A Delsarte–Yudin test of the tensor product of simplices with 4, 4 and 4 vertices as a ground state of exp(−4r²) on S²⁶

N = 64 classical particles lie on the unit sphere in ℝ²⁷, and r is the chord between two. The energy E sums exp(−4r²) over all 2016 pairs, and E₀ is its minimum. The candidate is the tensor products of unit vectors to the vertices of regular simplices of 4, 4 and 4 points.

Bounds are rounded outwards (lower ones down, upper ones up). Unlike other decimals, differences from a bound (also as percentages) use its printed value.

Inner products multiply. Changing a factor contributes −1/3, −1/3 and −1/3 respectively, in 3, 3 and 3 ways.

With t = x·y = 1 − r²/2, a pair has f(t) = exp(8t − 8). The zonal polynomials of S²⁶ are P₁ = t, P₂ = (27t² − 1)/26, P₃ = (29t³ − 3t)/26, P₄ = (899t⁴ − 174t² + 3)/728, P₅ = (1023t⁵ − 310t³ + 15t)/728, … Decimals are calculated from unrounded values, and then rounded.
t | partners n | f | P₂ | P₃ | P₄ | P₅
−1/3 | 9 | 2.3309×10⁻⁵ | 1/13 | −1/351 | −53/7371 | 23/7371
−1/27 | 27 | 0.00024944 | −1/27 | 83/19683 | 2017/531441 | −3547/4782969
1/9 | 27 | 0.00081599 | −1/39 | −107/9477 | 811/597051 | 3097/1791153
So E/N = ½ Σ n f = 0.014488. The candidate's structure factors S_k = 1 + Σ n P_k are S₁ = 0, S₂ = 0, S₃ = 7424/9477, S₄ = 1.0744, S₅ = 1.0547, so it's a 2-design. Any configuration's S_k are sums of squares, and for h = Σ c_k P_k,
2E/N = 64c₀ − h(1) + Σ n (f − h) + Σ_(k≥1) c_k S_k.
A bound needs h ≤ f and c₁, c₂, … ≥ 0.

Interpolating f at its own −1/3, −1/3, −1/27, −1/27, 1/9, 1/9 gives Newton coefficients 2.3309×10⁻⁵, 0.00018647, 0.0019464, 0.0074678, 0.024632, 0.053179, and h = 0.00095496 + 0.0066626 P₁ + 0.021153 P₂ + 0.041295 P₃ + 0.047061 P₄ + 0.037844 P₅. It proves E₀/N ≥ −0.04693, and misses the candidate by (c₃S₃ + c₄S₄ + c₅S₅)/2 ≈ 0.0614.

In an ideal 3-design, the 63 partners would have Σt = −1, Σt² = 37/27, Σt³ = −1. Gauss quadrature puts them at the roots of 486t² + 351t − 5, that is at −0.7362, 0.014, with weights 2.51, 60.49. Let h touch f nearby. The divided differences of f at −2/3, −2/3, 0, 0 are
order 0: 1.6196×10⁻⁶, 1.6196×10⁻⁶, 0.00033546, 0.00033546
order 1: 1.2957×10⁻⁵, 0.00050076, 0.0026837
order 2: 0.00073171, 0.0032744
order 3: 0.003814
Newton's products expand as
t + 2/3 = 2/3 + P₁
(t + 2/3)² = 13/27 + (4/3) P₁ + (26/27) P₂
(t + 2/3)²t = 4/81 + (143/261) P₁ + (104/81) P₂ + (26/29) P₃
So h = 0.00055091 + 0.0030783 P₁ + 0.0056016 P₂ + 0.0034195 P₃. The slack f − h = (t + 2/3)²t² f⁽⁴⁾(ξ)/24 is nonnegative, like every derivative of f. Hence E₀/N ≥ (64c₀ − h(1))/2 ≈ (64 × 0.00055091 − 0.01265)/2, and
0.01130 ≤ E₀/N ≤ 0.01449.

These bounds differ by 0.00319, which is 22% of the upper bound. Of the slack, 10.9% comes from t = −1/3, 2.4% from t = −1/27, 44.6% from t = 1/9 and 42.1% from S₃. The candidate is not a ground state: numerical descent reaches a verified E/N ≤ 0.01234, which is below the candidate's E/N by 0.00215, or 67% of the gap. So 0.01130 ≤ E₀/N ≤ 0.01234.

Lower degrees give 0.0093 (degree 1, contacts at −0.016) and 0.0108 (degree 2, contacts at −1, 0.006).